# A lower bound for every wave function made of electron pairs in fixed orbitals: three C–H σ bonds and one lone pair of isopropylamine

Isopropylamine (C₃H₉N, SMILES CC(C)N, with its heavy atoms numbered from the left). Bond lengths in Å: C3–H9, C3–H10, C3–H11 1.09. We keep 8 electrons in 7 localized RHF/6-31G orbitals, and freeze the other 26. Filled in the mean field: 1 = σ(C3–H9), 2 = σ(C3–H10), 3 = σ(C3–H11), 4 = sp(N). Empty: 5 = σ*(C3–H11), 6 = σ*(C3–H9), 7 = σ*(C3–H10). Only h_pp and the Coulomb and exchange integrals are kept, as no others matter below.

H = Σ h_pq E_pq + ½ Σ (pq|rs) (E_pq E_rs − δ_qr E_ps), where E_pq = a†_p↑ a_q↑ + a†_p↓ a_q↓. It is defined by these rounded integrals, in units of 10 millihartree, with h_pq = h_qp and (pq|rs) = (qp|rs) = (rs|pq). Any others are zero.
h11 = −325, h22 = −329, h33 = −328, h44 = −221, h55 = −244, h66 = −241, h77 = −245
(11|11) = 68, (11|22) = 41, (11|33) = 41, (11|44) = 16, (11|55) = 42, (11|66) = 63, (11|77) = 42, (22|22) = 68, (22|33) = 41, (22|44) = 18, (22|55) = 42, (22|66) = 42, (22|77) = 63, (33|33) = 68, (33|44) = 18, (33|55) = 63, (33|66) = 42, (33|77) = 42, (44|44) = 71, (44|55) = 18, (44|66) = 17, (44|77) = 18, (55|55) = 63, (55|66) = 43, (55|77) = 43, (66|66) = 64, (66|77) = 43, (77|77) = 64
(12|12) = 2, (13|13) = 2, (15|15) = 2, (16|16) = 16, (17|17) = 2, (23|23) = 2, (25|25) = 2, (26|26) = 2, (27|27) = 16, (35|35) = 16, (36|36) = 2, (37|37) = 2, (56|56) = 2, (57|57) = 2, (67|67) = 2

Proved bounds are rounded outwards, the gaps between them come from the printed numbers, and a number after “at most” is rounded up. Means, estimates and other approximate numbers below are rounded one at a time, so a list of them can miss its exact total in the last digit, and one that shows as zero may just be small.

Let E be the lowest energy of 8 electrons among states in which each of these orbitals is either empty or doubly occupied (seniority zero). They include perfect pairing, the antisymmetrized geminal power and pair coupled cluster in these orbitals, so a lower bound on E limits the expectation value of H in any of those wave functions.

## Pairs as hard-core bosons

Let b_p = a_p↓ a_p↑ and N_p = b_p†b_p, which is 0 or 1. The b of different orbitals commute, and b_p b_p† = 1 − N_p. On these states
H = Σ_p (2 h_pp + (pp|pp)) N_p + Σ_{p<q} (4 (pp|qq) − 2 K_pq) N_p N_q + Σ_{p<q} K_pq (b_p†b_q + b_q†b_p),
with K_pq = (pq|pq). Count departures from the mean-field state Φ by x_i = 1 − N_i for its filled orbitals and x_a = N_a for its empty ones. Then the first two sums are
D = −1443 + 198 x1 + 198 x2 + 196 x3 + 163 x4 + 195 x5 + 198 x6 + 194 x7 + 160 x1x2 + 160 x1x3 + 64 x1x4 − 164 x1x5 − 220 x1x6 − 164 x1x7 + 160 x2x3 + 72 x2x4 − 164 x2x5 − 164 x2x6 − 220 x2x7 + 72 x3x4 − 220 x3x5 − 164 x3x6 − 164 x3x7 − 72 x4x5 − 68 x4x6 − 72 x4x7 + 168 x5x6 + 168 x5x7 + 168 x6x7

## A trial state

Moving a pair from i to a raises D by some Δ. If that were the only excitation, it would have the amplitude −t, with t = K/(Δ/2 + √(Δ²/4 + K²)), and would lower the energy by K t. These are the main ones.

| i → a | K | Δ | t | K t |
| --- | --- | --- | --- | --- |
| 1 → 5 | 2 | 229 | 0.009 | 0.02 |
| 1 → 6 | 16 | 176 | 0.090 | 1.44 |
| 1 → 7 | 2 | 228 | 0.009 | 0.02 |
| 2 → 5 | 2 | 229 | 0.009 | 0.02 |
| 2 → 6 | 2 | 232 | 0.009 | 0.02 |
| 2 → 7 | 16 | 172 | 0.0922 | 1.48 |
| 3 → 5 | 16 | 171 | 0.0928 | 1.48 |
| 3 → 6 | 2 | 230 | 0.009 | 0.02 |
| 3 → 7 | 2 | 226 | 0.009 | 0.02 |

Tuning the amplitudes numerically for the lowest energy gives
ψ = exp(−0.01 b5†b1 − 0.09 b6†b1 − 0.01 b7†b1 − 0.01 b5†b2 − 0.01 b6†b2 − 0.09 b7†b2 − 0.09 b5†b3 − 0.01 b6†b3 − 0.01 b7†b3) Φ.
Summing exactly over its 20 configurations gives ⟨x⟩ ≈ (0.008, 0.008, 0.008, 0.000, 0.008, 0.008, 0.008). D has the mean −1438.69 and the hops −8.76, both rounded up, so E ≤ −1447.45.

## A nearly linear bound on D

The squares will need a positive multiple of each x, so first get rid of most of D's products. They are large, but they are nearly those of the square of the total charge. With y_i = −x_i and y_a = x_a, the sum Σ y is zero, so we may subtract (Σ λ_p y_p)(Σ y). That takes λ_p + λ_q from the coefficient of each y_p y_q, and λ_p from that of x_p, as x² = x. If every y_p y_q had the same coefficient, taking each λ to be half of it would remove them all. In general we tune the λ numerically for the best final bound, together with the bounds on the products that remain. That tuning allows the square of any combination of the b, or of the b†, and not only the simpler squares in the next section. Tuning the λ, with general squares and nothing rounded, reaches a lower bound of about −1447.50 (computed, not proved). With
λ = (80, 80, 80, −12, 84, 84, 84),
D = −1443 + 118 x1 + 118 x2 + 116 x3 + 175 x4 + 111 x5 + 114 x6 + 110 x7 − 4 x1x4 − 56 x1x6 + 4 x2x4 − 56 x2x7 + 4 x3x4 − 56 x3x5 + 4 x4x6
Drop the positive products. Bound each negative one by its own x, using x_p (1 − x_q) ≥ 0:
−4 x1x4 ≥ −4 x4, −56 x1x6 ≥ −17 x1 − 39 x6, −56 x2x7 ≥ −19 x2 − 37 x7, −56 x3x5 ≥ −18 x3 − 38 x5
That leaves
D ≥ −1443 + 101 x1 + 99 x2 + 98 x3 + 171 x4 + 73 x5 + 75 x6 + 73 x7

## Squares that vanish to first order

To first order in its amplitudes, a state like ψ is annihilated by B_i = b_i† + Σ_a t_ia b_a† and by B_a = b_a + Σ_i t_ia b_i. Subtract Σ z_p B_p†B_p from H. That removes the hop between i and a exactly if t_ia = K_ia/(z_i + z_a). The squares of the B also contain z_p x_p + r_p (1 − x_p), where r_p = Σ_q z_q t_pq², which we round up, and the r are what lowers the bound. A hop c between two filled or two empty orbitals becomes a square when |c| (x_p + x_q) is added, so that is taken from the x too. The z should be as large as all this allows. Subtracting μ Σ y trades the filled orbitals' coefficients against the empty ones'. The numerically tuned value μ = −12 leaves room for
z = (86.1, 84.1, 83.1, 158.9, 82.1, 84.1, 82.1)
B1 = b1† + (2/168.2) b5† + (16/170.2) b6† + (2/168.2) b7†
B2 = b2† + (2/166.2) b5† + (2/168.2) b6† + (16/166.2) b7†
B3 = b3† + (16/165.2) b5† + (2/167.2) b6† + (2/165.2) b7†
B4 = b4†
B5 = b5 + (2/168.2) b1 + (2/166.2) b2 + (16/165.2) b3
B6 = b6 + (16/170.2) b1 + (2/168.2) b2 + (2/167.2) b3
B7 = b7 + (2/168.2) b1 + (16/166.2) b2 + (2/165.2) b3

The squares' cross terms also change the hops between two filled or two empty orbitals, to c = K_pq − Σ_s z_s t_ps t_qs. The table below adds up their unrounded sizes for each orbital, and rounds up. The c are about
1.80 for 1–2, 1.80 for 1–3, 0.00 for 1–4, 1.80 for 2–3, 0.00 for 2–4, 0.00 for 3–4, 1.80 for 5–6, 1.79 for 5–7, 1.80 for 6–7

| orbital | coefficient of x, with μ | z | r | sizes of its leftover hops | what is left |
| --- | --- | --- | --- | --- | --- |
| 1 | 89 | 86.1 | 0.767 | 3.6 | 0.067 |
| 2 | 87 | 84.1 | 0.785 | 3.6 | 0.085 |
| 3 | 86 | 83.1 | 0.795 | 3.6 | 0.095 |
| 4 | 159 | 158.9 | 0 | 0 | 0.1 |
| 5 | 85 | 82.1 | 0.804 | 3.59 | 0.114 |
| 6 | 87 | 84.1 | 0.785 | 3.6 | 0.085 |
| 7 | 85 | 82.1 | 0.804 | 3.59 | 0.114 |

No leftover is negative. Hence E ≥ −1443 − 0.767 − 0.785 − 0.795 − 0.804 − 0.785 − 0.804 = −1447.74.

The lower bound is at most 0.29 below the upper bound. Evaluating each nonnegative part in ψ shows where that slack lies.

| part | slack |
| --- | --- |
| the squares for the filled orbitals | 0.01 |
| the squares for the empty orbitals | 0.01 |
| the squares for the leftover hops | 0.22 |
| the products that were dropped or bounded | 0.03 |
| the leftover terms in x, and rounding | 0.01 |
| rounding of the total and of the rows above | 0.01 |

## Putting the other hops to work

A hop K between two filled or two empty orbitals was paid for by the plain square of b_p + b_q or its adjoint, which doesn't vanish on ψ. Use the square of B_p + B_q instead. It pays for part of the main hops as well, and should win back up to about K Σ_s (t_ps + t_qs)².

| hop | K | estimated gain |
| --- | --- | --- |
| 1–2 | 2 | 0.05 |
| 1–3 | 2 | 0.05 |
| 2–3 | 2 | 0.05 |
| 5–6 | 2 | 0.05 |
| 5–7 | 2 | 0.05 |
| 6–7 | 2 | 0.05 |

Do this for 1–2, 1–3, 2–3, 5–6, 5–7 and 6–7. So subtract Σ Z_pq B_p†B_q, where the matrix Z has z on its diagonal and these K off it, and is positive definite. The amplitudes must now solve Σ_j Z_ij t_ja + Σ_b t_ib Z_ba = K_ia, and r_p = Σ t_pq Z_qs t_sp. With μ = −13, take
z = (88.3, 86.3, 85.3, 157.9, 86.3, 88.3, 86.3)
B1 = b1† + 0.0091 b5† + 0.0902 b6† + 0.0092 b7†
B2 = b2† + 0.0092 b5† + 0.0092 b6† + 0.0923 b7†
B3 = b3† + 0.0928 b5† + 0.0092 b6† + 0.0093 b7†
B4 = b4†
B5 = b5 + 0.0091 b1 + 0.0092 b2 + 0.0928 b3
B6 = b6 + 0.0902 b1 + 0.0092 b2 + 0.0092 b3
B7 = b7 + 0.0092 b1 + 0.0923 b2 + 0.0093 b3

The squares' cross terms also change the hops between two filled or two empty orbitals, to c = K_pq − Z_pq − Σ t_ps Z_su t_uq. The table below adds up their unrounded sizes for each orbital, and rounds up. The c are about
−0.17 for 1–2, −0.17 for 1–3, 0.00 for 1–4, −0.18 for 2–3, 0.00 for 2–4, 0.00 for 3–4, −0.17 for 5–6, −0.18 for 5–7, −0.17 for 6–7

| orbital | coefficient of x, with μ | z | r | sizes of its leftover hops | what is left |
| --- | --- | --- | --- | --- | --- |
| 1 | 88 | 88.3 | 0.74 | 0.35 | 0.09 |
| 2 | 86 | 86.3 | 0.758 | 0.36 | 0.098 |
| 3 | 85 | 85.3 | 0.766 | 0.36 | 0.106 |
| 4 | 158 | 157.9 | 0 | 0 | 0.1 |
| 5 | 86 | 86.3 | 0.757 | 0.35 | 0.107 |
| 6 | 88 | 88.3 | 0.74 | 0.35 | 0.09 |
| 7 | 86 | 86.3 | 0.758 | 0.35 | 0.108 |

No leftover is negative. Rounding the amplitudes leaves hops between filled and empty orbitals whose sizes add up to at most 0.043. Hence E ≥ −1443 − 0.74 − 0.758 − 0.766 − 0.757 − 0.74 − 0.758 − 0.043 = −1447.562.

The lower bound is at most 0.12 below the upper bound. Evaluating each nonnegative part in ψ shows where that slack lies.

| part | slack |
| --- | --- |
| the squares for the filled orbitals | 0.00 |
| the squares for the empty orbitals | 0.00 |
| the squares for the leftover hops | 0.01 |
| the products that were dropped or bounded | 0.03 |
| the leftover terms in x, and rounding | 0.05 |
| rounding of the total and of the rows above | 0.03 |

## Testing a natural-orbital functional

Piris's functional PNOF7 prescribes the means of x_p x_q and b_p†b_q directly, without a wave function. Pair the orbitals as 1–6, 2–7 and 3–5, and let φ_p = √(⟨x_p⟩(1 − ⟨x_p⟩)). The two orbitals of a pair are excited together, with ⟨b_i†b_a⟩ = −φ_i. Orbitals of different pairs are excited independently, and yet have ⟨b_p†b_q⟩ = −φ_p φ_q. With ⟨x⟩ = 0.01, 0.01 and 0.01 for the pairs, which is near its minimum, and 0 for any other orbital, its energy is about −1447.84. That is below the bound, so no paired state has these means, and some part of the proof must be negative for them.

| part | value for PNOF7 |
| --- | --- |
| the squares for the filled orbitals | −0.19 |
| the squares for the empty orbitals | −0.19 |
| the squares for the leftover hops | 0.04 |
| the products that were dropped or bounded | 0.00 |
| the leftover terms in x, and rounding | 0.05 |
| rounding of the total and of the rows above | 0.01 |

## Result

So, rounding outwards, −1447.57 ≤ E ≤ −1447.45 is proved for this Hamiltonian. The window is 0.12 wide (about 1.2 millihartree), against the 4.45 by which the upper bound lies below the mean-field determinant. Diagonalizing in floating point gives E ≈ −1447.47, which isn't part of the proof.

# The same method for three C–H σ bonds and one lone pair of isopropylamine with its C3–H11 bond stretched to 1.70 Å

Isopropylamine (C₃H₉N, SMILES CC(C)N, with its heavy atoms numbered from the left), with its C3–H11 bond stretched from 1.09 to 1.70 Å. Bond lengths in Å: C3–H9, C3–H10 1.09. We keep 8 electrons in 7 localized RHF/6-31G orbitals, and freeze the other 26. Filled in the mean field: 1 = σ(C3–H9), 2 = σ(C3–H10), 3 = σ(C3–H11), 4 = sp(N). Empty: 5 = σ*(C3–H11), 6 = σ*(C3–H9), 7 = σ*(C3–H10). Only h_pp and the Coulomb and exchange integrals are kept, as no others matter below.

H = Σ h_pq E_pq + ½ Σ (pq|rs) (E_pq E_rs − δ_qr E_ps), where E_pq = a†_p↑ a_q↑ + a†_p↓ a_q↓. It is defined by these rounded integrals, in units of 10 millihartree, with h_pq = h_qp and (pq|rs) = (qp|rs) = (rs|pq). Any others are zero.
h11 = −318, h22 = −322, h33 = −264, h44 = −220, h55 = −248, h66 = −230, h77 = −233
(11|11) = 69, (11|22) = 41, (11|33) = 35, (11|44) = 16, (11|55) = 39, (11|66) = 64, (11|77) = 42, (22|22) = 69, (22|33) = 35, (22|44) = 18, (22|55) = 39, (22|66) = 41, (22|77) = 64, (33|33) = 50, (33|44) = 17, (33|55) = 50, (33|66) = 34, (33|77) = 34, (44|44) = 71, (44|55) = 18, (44|66) = 17, (44|77) = 18, (55|55) = 54, (55|66) = 39, (55|77) = 39, (66|66) = 64, (66|77) = 42, (77|77) = 64
(12|12) = 2, (13|13) = 2, (15|15) = 2, (16|16) = 16, (17|17) = 2, (23|23) = 2, (25|25) = 2, (26|26) = 2, (27|27) = 16, (35|35) = 16, (36|36) = 1, (37|37) = 1, (56|56) = 2, (57|57) = 2, (67|67) = 2

Let E be the lowest energy of 8 electrons among states in which each of these orbitals is either empty or doubly occupied (seniority zero).

## Pairs as hard-core bosons

On these states
H = Σ_p (2 h_pp + (pp|pp)) N_p + Σ_{p<q} (4 (pp|qq) − 2 K_pq) N_p N_q + Σ_{p<q} K_pq (b_p†b_q + b_q†b_p),
with K_pq = (pq|pq). Count departures from the mean-field state Φ by x_i = 1 − N_i for its filled orbitals and x_a = N_a for its empty ones. Then the first two sums are
D = −1353 + 207 x1 + 207 x2 + 138 x3 + 165 x4 + 102 x5 + 190 x6 + 192 x7 + 160 x1x2 + 136 x1x3 + 64 x1x4 − 152 x1x5 − 224 x1x6 − 164 x1x7 + 136 x2x3 + 72 x2x4 − 152 x2x5 − 160 x2x6 − 224 x2x7 + 68 x3x4 − 168 x3x5 − 134 x3x6 − 134 x3x7 − 72 x4x5 − 68 x4x6 − 72 x4x7 + 152 x5x6 + 152 x5x7 + 164 x6x7

## A trial state

| i → a | K | Δ | t | K t |
| --- | --- | --- | --- | --- |
| 1 → 5 | 2 | 157 | 0.013 | 0.03 |
| 1 → 6 | 16 | 173 | 0.092 | 1.47 |
| 1 → 7 | 2 | 235 | 0.009 | 0.02 |
| 2 → 5 | 2 | 157 | 0.013 | 0.03 |
| 2 → 6 | 2 | 237 | 0.008 | 0.02 |
| 2 → 7 | 16 | 175 | 0.0907 | 1.45 |
| 3 → 5 | 16 | 72 | 0.2122 | 3.40 |
| 3 → 6 | 1 | 194 | 0.005 | 0.01 |
| 3 → 7 | 1 | 196 | 0.005 | 0.01 |

Tuning the amplitudes numerically for the lowest energy gives
ψ = exp(−0.01 b5†b1 − 0.09 b6†b1 − 0.01 b7†b1 − 0.01 b5†b2 − 0.01 b6†b2 − 0.09 b7†b2 − 0.21 b5†b3) Φ.
Summing exactly over its 16 configurations gives ⟨x⟩ ≈ (0.008, 0.008, 0.042, 0.000, 0.042, 0.008, 0.008). D has the mean −1347.085 and the hops −12.265, both rounded up, so E ≤ −1359.35.

## A nearly linear bound on D

With y_i = −x_i and y_a = x_a, the sum Σ y is zero, so we may subtract (Σ λ_p y_p)(Σ y). Tuning the λ, with general squares and nothing rounded, reaches a lower bound of about −1359.41 (computed, not proved). With
λ = (80, 80, 56, −10, 72, 80, 84),
D = −1353 + 127 x1 + 127 x2 + 82 x3 + 175 x4 + 30 x5 + 110 x6 + 108 x7 − 6 x1x4 − 64 x1x6 + 2 x2x4 − 60 x2x7 + 22 x3x4 − 40 x3x5 + 2 x3x6 + 6 x3x7 − 10 x4x5 + 2 x4x6 + 2 x4x7 − 4 x5x7
Keep each positive product k_ia x_i x_a whose filled and empty orbitals are joined by a hop, and drop the other positive products. Bound each negative one by its own x, using x_p (1 − x_q) ≥ 0:
−6 x1x4 ≥ −6 x4, −64 x1x6 ≥ −64 x6, −60 x2x7 ≥ −60 x7, −40 x3x5 ≥ −40 x3, −10 x4x5 ≥ −10 x4, −4 x5x7 ≥ −4 x7
That leaves
D ≥ −1353 + 127 x1 + 127 x2 + 42 x3 + 159 x4 + 30 x5 + 46 x6 + 44 x7 + 2 x3x6 + 6 x3x7

## Squares that vanish to first order

Subtract Σ z_p B_p†B_p from H. Subtract the square of b_i†b_a + t_ia too, with the weight k_ia, which uses up a kept product and costs k_ia t_ia². That removes the hop between i and a exactly if t_ia = K_ia/(z_i + z_a + k_ia). The numerically tuned value μ = −6 leaves room for
z = (117.7, 117.7, 34.1, 152.9, 34.3, 49.5, 47.6)
B1 = b1† + (2/152) b5† + (16/167.2) b6† + (2/165.3) b7†
B2 = b2† + (2/152) b5† + (2/167.2) b6† + (16/165.3) b7†
B3 = b3† + (16/68.4) b5† + (1/85.6) b6† + (1/87.7) b7†
B4 = b4†
B5 = b5 + (2/152) b1 + (2/152) b2 + (16/68.4) b3
B6 = b6 + (16/167.2) b1 + (2/167.2) b2 + (1/85.6) b3
B7 = b7 + (2/165.3) b1 + (16/165.3) b2 + (1/87.7) b3

The squares' cross terms also change the hops between two filled or two empty orbitals, to c = K_pq − Σ_s z_s t_ps t_qs. The table below adds up their unrounded sizes for each orbital, and rounds up. The c are about
1.88 for 1–2, 1.83 for 1–3, 0.00 for 1–4, 1.83 for 2–3, 0.00 for 2–4, 0.00 for 3–4, 1.74 for 5–6, 1.74 for 5–7, 1.72 for 6–7

| orbital | coefficient of x, with μ | z | r | sizes of its leftover hops | what is left |
| --- | --- | --- | --- | --- | --- |
| 1 | 121 | 117.7 | 0.467 | 3.72 | 0.047 |
| 2 | 121 | 117.7 | 0.459 | 3.72 | 0.039 |
| 3 | 36 | 34.1 | 1.89 | 3.67 | 0.12 |
| 4 | 153 | 152.9 | 0 | 0 | 0.1 |
| 5 | 36 | 34.3 | 1.907 | 3.49 | 0.117 |
| 6 | 52 | 49.5 | 1.1 | 3.47 | 0.13 |
| 7 | 50 | 47.6 | 1.125 | 3.47 | 0.055 |

No leftover is negative. The terms k t² add up to at most 0.002. Hence E ≥ −1353 − 0.467 − 0.459 − 1.89 − 1.907 − 1.1 − 1.125 − 0.002 = −1359.95.

The lower bound is at most 0.60 below the upper bound.

| part | slack |
| --- | --- |
| the squares for the filled orbitals | 0.04 |
| the squares for the empty orbitals | 0.04 |
| the squares for the leftover hops | 0.45 |
| the squares of the b_i†b_a + t | 0.00 |
| the products that were dropped or bounded | 0.04 |
| the leftover terms in x, and rounding | 0.02 |
| rounding of the total and of the rows above | 0.01 |

## Putting the other hops to work

A hop K between two filled or two empty orbitals was paid for by the plain square of b_p + b_q or its adjoint, which doesn't vanish on ψ. Use the square of B_p + B_q instead.

| hop | K | estimated gain |
| --- | --- | --- |
| 1–2 | 2 | 0.05 |
| 1–3 | 2 | 0.15 |
| 2–3 | 2 | 0.15 |
| 5–6 | 2 | 0.15 |
| 5–7 | 2 | 0.15 |
| 6–7 | 2 | 0.05 |

Do this for 1–2, 1–3, 2–3, 5–6, 5–7 and 6–7. So subtract Σ Z_pq B_p†B_q, where the matrix Z has z on its diagonal and these K off it, and is positive definite. The amplitudes must now solve Σ_j Z_ij t_ja + Σ_b t_ib Z_ba + k_ia t_ia = K_ia, and r_p = Σ t_pq Z_qs t_sp. With μ = −6, take
z = (121.1, 121.1, 37.4, 152.9, 37.3, 52.5, 50.6)
B1 = b1† + 0.0085 b5† + 0.0918 b6† + 0.0094 b7†
B2 = b2† + 0.0085 b5† + 0.0092 b6† + 0.0928 b7†
B3 = b3† + 0.2135 b5† + 0.004 b6† + 0.0038 b7†
B4 = b4†
B5 = b5 + 0.0085 b1 + 0.0085 b2 + 0.2135 b3
B6 = b6 + 0.0918 b1 + 0.0092 b2 + 0.004 b3
B7 = b7 + 0.0094 b1 + 0.0928 b2 + 0.0038 b3

The squares' cross terms also change the hops between two filled or two empty orbitals, to c = K_pq − Z_pq − Σ t_ps Z_su t_uq. The table below adds up their unrounded sizes for each orbital, and rounds up. The c are about
−0.11 for 1–2, −0.13 for 1–3, 0.00 for 1–4, −0.13 for 2–3, 0.00 for 2–4, 0.00 for 3–4, −0.18 for 5–6, −0.18 for 5–7, −0.23 for 6–7

| orbital | coefficient of x, with μ | z | r | sizes of its leftover hops | what is left |
| --- | --- | --- | --- | --- | --- |
| 1 | 121 | 121.1 | 0.457 | 0.25 | 0.107 |
| 2 | 121 | 121.1 | 0.45 | 0.25 | 0.1 |
| 3 | 36 | 37.4 | 1.709 | 0.27 | 0.039 |
| 4 | 153 | 152.9 | 0 | 0 | 0.1 |
| 5 | 36 | 37.3 | 1.738 | 0.37 | 0.068 |
| 6 | 52 | 52.5 | 1.037 | 0.41 | 0.127 |
| 7 | 50 | 50.6 | 1.06 | 0.41 | 0.05 |

No leftover is negative. Rounding the amplitudes leaves hops between filled and empty orbitals whose sizes add up to at most 0.045. The terms k t² add up to at most 0.001. Hence E ≥ −1353 − 0.457 − 0.45 − 1.709 − 1.738 − 1.037 − 1.06 − 0.045 − 0.001 = −1359.497.

The lower bound is at most 0.15 below the upper bound.

| part | slack |
| --- | --- |
| the squares for the filled orbitals | 0.00 |
| the squares for the empty orbitals | 0.00 |
| the squares for the leftover hops | 0.03 |
| the squares of the b_i†b_a + t | 0.00 |
| the products that were dropped or bounded | 0.04 |
| the leftover terms in x, and rounding | 0.06 |
| rounding of the total and of the rows above | 0.02 |

## Testing a natural-orbital functional

Piris's functional PNOF7 prescribes the means of x_p x_q and b_p†b_q directly, without a wave function. Pair the orbitals as 1–6, 2–7 and 3–5, and let φ_p = √(⟨x_p⟩(1 − ⟨x_p⟩)). With ⟨x⟩ = 0.011, 0.011 and 0.05 for the pairs, which is near its minimum, and 0 for any other orbital, its energy is about −1360.03. That is below the bound, so no paired state has these means, and some part of the proof must be negative for them.

| part | value for PNOF7 |
| --- | --- |
| the squares for the filled orbitals | −0.38 |
| the squares for the empty orbitals | −0.33 |
| the squares for the leftover hops | 0.08 |
| the squares of the b_i†b_a + t | 0.00 |
| the products that were dropped or bounded | 0.04 |
| the leftover terms in x, and rounding | 0.06 |

## Result

So, rounding outwards, −1359.50 ≤ E ≤ −1359.35 is proved for this Hamiltonian. The window is 0.15 wide (about 1.5 millihartree), against the 6.35 by which the upper bound lies below the mean-field determinant. Diagonalizing in floating point gives E ≈ −1359.36, which isn't part of the proof.

# The same method for three C–H σ bonds and one lone pair of isopropylamine with its C3–H11 bond stretched to 2.45 Å

Isopropylamine (C₃H₉N, SMILES CC(C)N, with its heavy atoms numbered from the left), with its C3–H11 bond stretched from 1.09 to 2.45 Å. Bond lengths in Å: C3–H9, C3–H10 1.09. We keep 8 electrons in 7 localized RHF/6-31G orbitals, and freeze the other 26. Filled in the mean field: 1 = σ(C3–H9), 2 = σ(C3–H10), 3 = σ(C3–H11), 4 = sp(N). Empty: 5 = σ*(C3–H11), 6 = σ*(C3–H9), 7 = σ*(C3–H10). Only h_pp and the Coulomb and exchange integrals are kept, as no others matter below.

H = Σ h_pq E_pq + ½ Σ (pq|rs) (E_pq E_rs − δ_qr E_ps), where E_pq = a†_p↑ a_q↑ + a†_p↓ a_q↓. It is defined by these rounded integrals, in units of 10 millihartree, with h_pq = h_qp and (pq|rs) = (qp|rs) = (rs|pq). Any others are zero.
h11 = −311, h22 = −316, h33 = −219, h44 = −218, h55 = −240, h66 = −221, h77 = −225
(11|11) = 69, (11|22) = 41, (11|33) = 29, (11|44) = 16, (11|55) = 39, (11|66) = 64, (11|77) = 41, (22|22) = 69, (22|33) = 29, (22|44) = 18, (22|55) = 39, (22|66) = 41, (22|77) = 64, (33|33) = 41, (33|44) = 16, (33|55) = 41, (33|66) = 28, (33|77) = 28, (44|44) = 71, (44|55) = 17, (44|66) = 17, (44|77) = 18, (55|55) = 47, (55|66) = 38, (55|77) = 38, (66|66) = 64, (66|77) = 41, (77|77) = 64
(12|12) = 2, (13|13) = 1, (15|15) = 3, (16|16) = 16, (17|17) = 2, (23|23) = 1, (25|25) = 3, (26|26) = 2, (27|27) = 16, (35|35) = 16, (36|36) = 1, (37|37) = 1, (56|56) = 2, (57|57) = 2, (67|67) = 2

Let E be the lowest energy of 8 electrons among states in which each of these orbitals is either empty or doubly occupied (seniority zero).

## Pairs as hard-core bosons

On these states
H = Σ_p (2 h_pp + (pp|pp)) N_p + Σ_{p<q} (4 (pp|qq) − 2 K_pq) N_p N_q + Σ_{p<q} K_pq (b_p†b_q + b_q†b_p),
with K_pq = (pq|pq). Count departures from the mean-field state Φ by x_i = 1 − N_i for its filled orbitals and x_a = N_a for its empty ones. Then the first two sums are
D = −1290 + 215 x1 + 217 x2 + 105 x3 + 165 x4 + 67 x5 + 184 x6 + 180 x7 + 160 x1x2 + 114 x1x3 + 64 x1x4 − 150 x1x5 − 224 x1x6 − 160 x1x7 + 114 x2x3 + 72 x2x4 − 150 x2x5 − 160 x2x6 − 224 x2x7 + 64 x3x4 − 132 x3x5 − 110 x3x6 − 110 x3x7 − 68 x4x5 − 68 x4x6 − 72 x4x7 + 148 x5x6 + 148 x5x7 + 160 x6x7

## A trial state

| i → a | K | Δ | t | K t |
| --- | --- | --- | --- | --- |
| 1 → 5 | 3 | 132 | 0.023 | 0.07 |
| 1 → 6 | 16 | 175 | 0.0907 | 1.45 |
| 1 → 7 | 2 | 235 | 0.009 | 0.02 |
| 2 → 5 | 3 | 134 | 0.022 | 0.07 |
| 2 → 6 | 2 | 241 | 0.008 | 0.02 |
| 2 → 7 | 16 | 173 | 0.092 | 1.47 |
| 3 → 5 | 16 | 40 | 0.3508 | 5.61 |
| 3 → 6 | 1 | 179 | 0.006 | 0.01 |
| 3 → 7 | 1 | 175 | 0.006 | 0.01 |

Tuning the amplitudes numerically for the lowest energy gives
ψ = exp(−0.02 b5†b1 − 0.09 b6†b1 − 0.01 b7†b1 − 0.02 b5†b2 − 0.01 b6†b2 − 0.09 b7†b2 − 0.35 b5†b3) Φ.
Summing exactly over its 16 configurations gives ⟨x⟩ ≈ (0.008, 0.008, 0.109, 0.000, 0.110, 0.008, 0.008). D has the mean −1282.69 and the hops −15.92, both rounded up, so E ≤ −1298.61.

## A nearly linear bound on D

With y_i = −x_i and y_a = x_a, the sum Σ y is zero, so we may subtract (Σ λ_p y_p)(Σ y). Tuning the λ, with general squares and nothing rounded, reaches a lower bound of about −1298.67 (computed, not proved). With
λ = (81, 81, 33, −8, 69, 79, 79),
D = −1290 + 134 x1 + 136 x2 + 72 x3 + 173 x4 − 2 x5 + 105 x6 + 101 x7 − 2 x1x2 − 9 x1x4 − 64 x1x6 − x2x4 − 64 x2x7 + 39 x3x4 − 30 x3x5 + 2 x3x6 + 2 x3x7 − 7 x4x5 + 3 x4x6 − x4x7 + 2 x6x7
Keep each positive product k_ia x_i x_a whose filled and empty orbitals are joined by a hop, and drop the other positive products. Bound each negative one by its own x, using x_p (1 − x_q) ≥ 0:
−2 x1x2 ≥ −2 x1, −9 x1x4 ≥ −9 x4, −64 x1x6 ≥ −64 x6, −x2x4 ≥ −x4, −64 x2x7 ≥ −64 x7, −30 x3x5 ≥ −30 x3, −7 x4x5 ≥ −7 x4, −x4x7 ≥ −x4
That leaves
D ≥ −1290 + 132 x1 + 136 x2 + 42 x3 + 155 x4 − 2 x5 + 41 x6 + 37 x7 + 2 x3x6 + 2 x3x7

## Squares that vanish to first order

Subtract Σ z_p B_p†B_p from H. Subtract the square of b_i†b_a + t_ia too, with the weight k_ia, which uses up a kept product and costs k_ia t_ia². That removes the hop between i and a exactly if t_ia = K_ia/(z_i + z_a + k_ia). The numerically tuned value μ = −23 leaves room for
z = (106.9, 110.9, 20.6, 131.9, 20.8, 61.5, 57.6)
B1 = b1† + (3/127.7) b5† + (16/168.4) b6† + (2/164.5) b7†
B2 = b2† + (3/131.7) b5† + (2/172.4) b6† + (16/168.5) b7†
B3 = b3† + (16/41.4) b5† + (1/84.1) b6† + (1/80.2) b7†
B4 = b4†
B5 = b5 + (3/127.7) b1 + (3/131.7) b2 + (16/41.4) b3
B6 = b6 + (16/168.4) b1 + (2/172.4) b2 + (1/84.1) b3
B7 = b7 + (2/164.5) b1 + (16/168.5) b2 + (1/80.2) b3

The squares' cross terms also change the hops between two filled or two empty orbitals, to c = K_pq − Σ_s z_s t_ps t_qs. The table below adds up their unrounded sizes for each orbital, and rounds up. The c are about
1.85 for 1–2, 0.73 for 1–3, 0.00 for 1–4, 0.74 for 2–3, 0.00 for 2–4, 0.00 for 3–4, 1.64 for 5–6, 1.63 for 5–7, 1.75 for 6–7

| orbital | coefficient of x, with μ | z | r | sizes of its leftover hops | what is left |
| --- | --- | --- | --- | --- | --- |
| 1 | 109 | 106.9 | 0.576 | 2.59 | 0.086 |
| 2 | 113 | 110.9 | 0.539 | 2.6 | 0.039 |
| 3 | 19 | 20.6 | 3.125 | 1.48 | 0.045 |
| 4 | 132 | 131.9 | 0 | 0 | 0.1 |
| 5 | 21 | 20.8 | 3.194 | 3.27 | 0.124 |
| 6 | 64 | 61.5 | 0.983 | 3.39 | 0.093 |
| 7 | 60 | 57.6 | 1.019 | 3.39 | 0.029 |

No leftover is negative. The terms k t² add up to at most 0.001. Hence E ≥ −1290 − 0.576 − 0.539 − 3.125 − 3.194 − 0.983 − 1.019 − 0.001 = −1299.437.

The lower bound is at most 0.83 below the upper bound.

| part | slack |
| --- | --- |
| the squares for the filled orbitals | 0.04 |
| the squares for the empty orbitals | 0.05 |
| the squares for the leftover hops | 0.66 |
| the squares of the b_i†b_a + t | 0.00 |
| the products that were dropped or bounded | 0.03 |
| the leftover terms in x, and rounding | 0.02 |
| rounding of the total and of the rows above | 0.03 |

## Putting the other hops to work

A hop K between two filled or two empty orbitals was paid for by the plain square of b_p + b_q or its adjoint, which doesn't vanish on ψ. Use the square of B_p + B_q instead.

| hop | K | estimated gain |
| --- | --- | --- |
| 1–2 | 2 | 0.05 |
| 1–3 | 1 | 0.18 |
| 2–3 | 1 | 0.18 |
| 5–6 | 2 | 0.35 |
| 5–7 | 2 | 0.35 |
| 6–7 | 2 | 0.05 |

Do this for 1–2, 1–3, 2–3, 5–6, 5–7 and 6–7. So subtract Σ Z_pq B_p†B_q, where the matrix Z has z on its diagonal and these K off it, and is positive definite. The amplitudes must now solve Σ_j Z_ij t_ja + Σ_b t_ib Z_ba + k_ia t_ia = K_ia, and r_p = Σ t_pq Z_qs t_sp. With μ = −22, take
z = (110.1, 114.1, 22.3, 132.9, 22.3, 63.4, 59.4)
B1 = b1† + 0.0182 b5† + 0.0918 b6† + 0.0094 b7†
B2 = b2† + 0.0176 b5† + 0.009 b6† + 0.0918 b7†
B3 = b3† + 0.3578 b5† + 0.002 b6† + 0.0021 b7†
B4 = b4†
B5 = b5 + 0.0182 b1 + 0.0176 b2 + 0.3578 b3
B6 = b6 + 0.0918 b1 + 0.009 b2 + 0.002 b3
B7 = b7 + 0.0094 b1 + 0.0918 b2 + 0.0021 b3

The squares' cross terms also change the hops between two filled or two empty orbitals, to c = K_pq − Z_pq − Σ t_ps Z_su t_uq. The table below adds up their unrounded sizes for each orbital, and rounds up. The c are about
−0.14 for 1–2, −0.23 for 1–3, 0.00 for 1–4, −0.23 for 2–3, 0.00 for 2–4, 0.00 for 3–4, −0.26 for 5–6, −0.26 for 5–7, −0.21 for 6–7

| orbital | coefficient of x, with μ | z | r | sizes of its leftover hops | what is left |
| --- | --- | --- | --- | --- | --- |
| 1 | 110 | 110.1 | 0.558 | 0.37 | 0.088 |
| 2 | 114 | 114.1 | 0.524 | 0.37 | 0.054 |
| 3 | 20 | 22.3 | 2.862 | 0.46 | 0.102 |
| 4 | 133 | 132.9 | 0 | 0 | 0.1 |
| 5 | 20 | 22.3 | 2.954 | 0.52 | 0.134 |
| 6 | 63 | 63.4 | 0.941 | 0.47 | 0.071 |
| 7 | 59 | 59.4 | 0.976 | 0.47 | 0.106 |

No leftover is negative. Rounding the amplitudes leaves hops between filled and empty orbitals whose sizes add up to at most 0.025. The terms k t² add up to at most 0.001. Hence E ≥ −1290 − 0.558 − 0.524 − 2.862 − 2.954 − 0.941 − 0.976 − 0.025 − 0.001 = −1298.841.

The lower bound is at most 0.24 below the upper bound.

| part | slack |
| --- | --- |
| the squares for the filled orbitals | 0.01 |
| the squares for the empty orbitals | 0.01 |
| the squares for the leftover hops | 0.11 |
| the squares of the b_i†b_a + t | 0.00 |
| the products that were dropped or bounded | 0.03 |
| the leftover terms in x, and rounding | 0.06 |
| rounding of the total and of the rows above | 0.02 |

## Testing a natural-orbital functional

Piris's functional PNOF7 prescribes the means of x_p x_q and b_p†b_q directly, without a wave function. Pair the orbitals as 1–6, 2–7 and 3–5, and let φ_p = √(⟨x_p⟩(1 − ⟨x_p⟩)). With ⟨x⟩ = 0.012, 0.012 and 0.124 for the pairs, which is near its minimum, and 0 for any other orbital, its energy is about −1299.57. That is below the bound, so no paired state has these means, and some part of the proof must be negative for them.

| part | value for PNOF7 |
| --- | --- |
| the squares for the filled orbitals | −0.49 |
| the squares for the empty orbitals | −0.55 |
| the squares for the leftover hops | 0.22 |
| the squares of the b_i†b_a + t | 0.01 |
| the products that were dropped or bounded | 0.02 |
| the leftover terms in x, and rounding | 0.06 |

## Result

So, rounding outwards, −1298.85 ≤ E ≤ −1298.61 is proved for this Hamiltonian. The window is 0.24 wide (about 2.4 millihartree), against the 8.61 by which the upper bound lies below the mean-field determinant. Diagonalizing in floating point gives E ≈ −1298.63, which isn't part of the proof.